Two unequal rooms joined by three doors

The hard box 0 < x < 14, 0 < y < 10 has a thin hard wall at x = 9, open for 0 < y < 1, 2 < y < 6 and 7 < y < 10. Bound the lowest levels of the continuum −∇².

Bounds, including those on the lowest level's shift, are rounded outwards (lower ones down, upper ones up). Gaps, percentages and the shift come from the printed numbers.

Without the wall, the first levels are 37π²/2450 = 0.1491 and 149π²/4900 = 0.3001. With the doors shut, the first is 181π²/8100 = 0.220543. At energy E, the mode sin qy with q = mπ/10 has κ = √(q² − E), and with unit value at the wall and zero at both ends, its slope drops there by D = κ(coth 9κ + coth 5κ).

Weinstein's method lowers the levels by relaxing ψ = 0 on the wall to the single condition ∫gψ dy = 0. Take g = 3 on (1, 1.25), 3 on (1.25, 1.75), 9 on (1.75, 2), 12 on (6, 6.25), 5 on (6.25, 6.75) and 8 on (6.75, 7), so that G = ∫g sin qy dy = [3 cos(q) + 6 cos(7q/4) − 9 cos(2q) + 12 cos(6q) − 7 cos(25q/4) + 3 cos(27q/4) − 8 cos(7q)]/q. At E = 0.196:

m | κ | D | G | G²/D ≤
1 | 0.311936i | −0.8950 | 8.891 | −88.32
2 | 0.44585 | 0.9024 | −2.035 | 4.59
3 | 0.8320 | 1.664 | 2.862 | 4.93
4 | 1.176 | 2.352 | 10.423 | 46.20
5 | 1.507 | 3.014 | −2.053 | 1.40
6 | 1.832 | 3.664 | −2.293 | 1.44
7 | 2.154 | 4.308 | 4.158 | 4.02
8 | 2.474 | 4.948 | −5.240 | 5.55
9 | 2.7926 | 5.585 | −5.979 | 6.41
10 | 3.110 | 6.220 | 1.646 | 0.44

The later terms add at most 9.53, for a total of at most −3.81. A negative total means that the constraint removes the one level below E, so λ₁ ≥ 0.196. From above, let ψ solve −∇²ψ = Eψ in each room. Across the doors it is piecewise linear, with 0 at the ends and 0 at 0.5, 2 at 2.5, 3 at 4, 2 at 5.5, 1 at 7.5 and 1 at 8.5. Its transform is F = [−4 sin(2q) + 10/3 sin(5q/2) + 4/3 sin(4q) + 10/3 sin(11q/2) − 4 sin(6q) − 2 sin(7q) + 2 sin(15q/2) + 2/3 sin(17q/2)]/q². At E = 0.2:

m | κ | D | F | F²D ≤
1 | 0.31828i | −1.126 | 8.722 | −85.65
2 | 0.44134 | 0.8938 | 2.525 | 5.70
3 | 0.8296 | 1.660 | −1.571 | 4.10
4 | 1.1744 | 2.349 | −4.606 | 49.84
5 | 1.506 | 3.012 | 0.428 | 0.56
6 | 1.831 | 3.662 | 0.566 | 1.18
7 | 2.153 | 4.306 | −0.780 | 2.62
8 | 2.473 | 4.946 | 0.971 | 4.67
9 | 2.792 | 5.584 | 0.872 | 4.25
10 | 3.1096 | 6.219 | −0.135 | 0.12

The later terms add at most 11.22, for a total of at most −1.39. This has the sign of ∫|∇ψ|² − Eψ², so λ₁ ≤ 0.2. With several functions of each kind the sums become matrices, whose negative eigenvalues count the levels. The first row below starts afresh, with a constant g on each piece of wall and a single hat function in each door, and later rows subdivide these, most finely near the wall's tips.

functions g, ψ | λ₁ | λ₂ | λ₃ | λ₄ | λ₁'s gap/shift | time
2, 3 | 0.1952 to 0.2050 | 0.364 to 0.399 | 0.497 to 0.508 | 0.5567 to 0.5600 | 43% | 0.1 s
8, 10 | 0.1968 to 0.1988 | 0.3696 to 0.3759 | 0.4990 to 0.5011 | 0.5571 to 0.5578 | 8.7% | 0.1 s
16, 23 | 0.19741 to 0.19789 | 0.3714 to 0.3730 | 0.4996 to 0.5001 | 0.5573 to 0.5575 | 2.1% | 0.2 s
36, 48 | 0.197611 to 0.197658 | 0.3720 to 0.3722 | 0.4997 to 0.4999 | 0.5573 to 0.5574 | 0.21% | 0.5 s

The shift of λ₁ from the shut room is 0.02288 to 0.02294, and the table divides by the first. That is 32% of what removing the wall would give, with 80% of it open.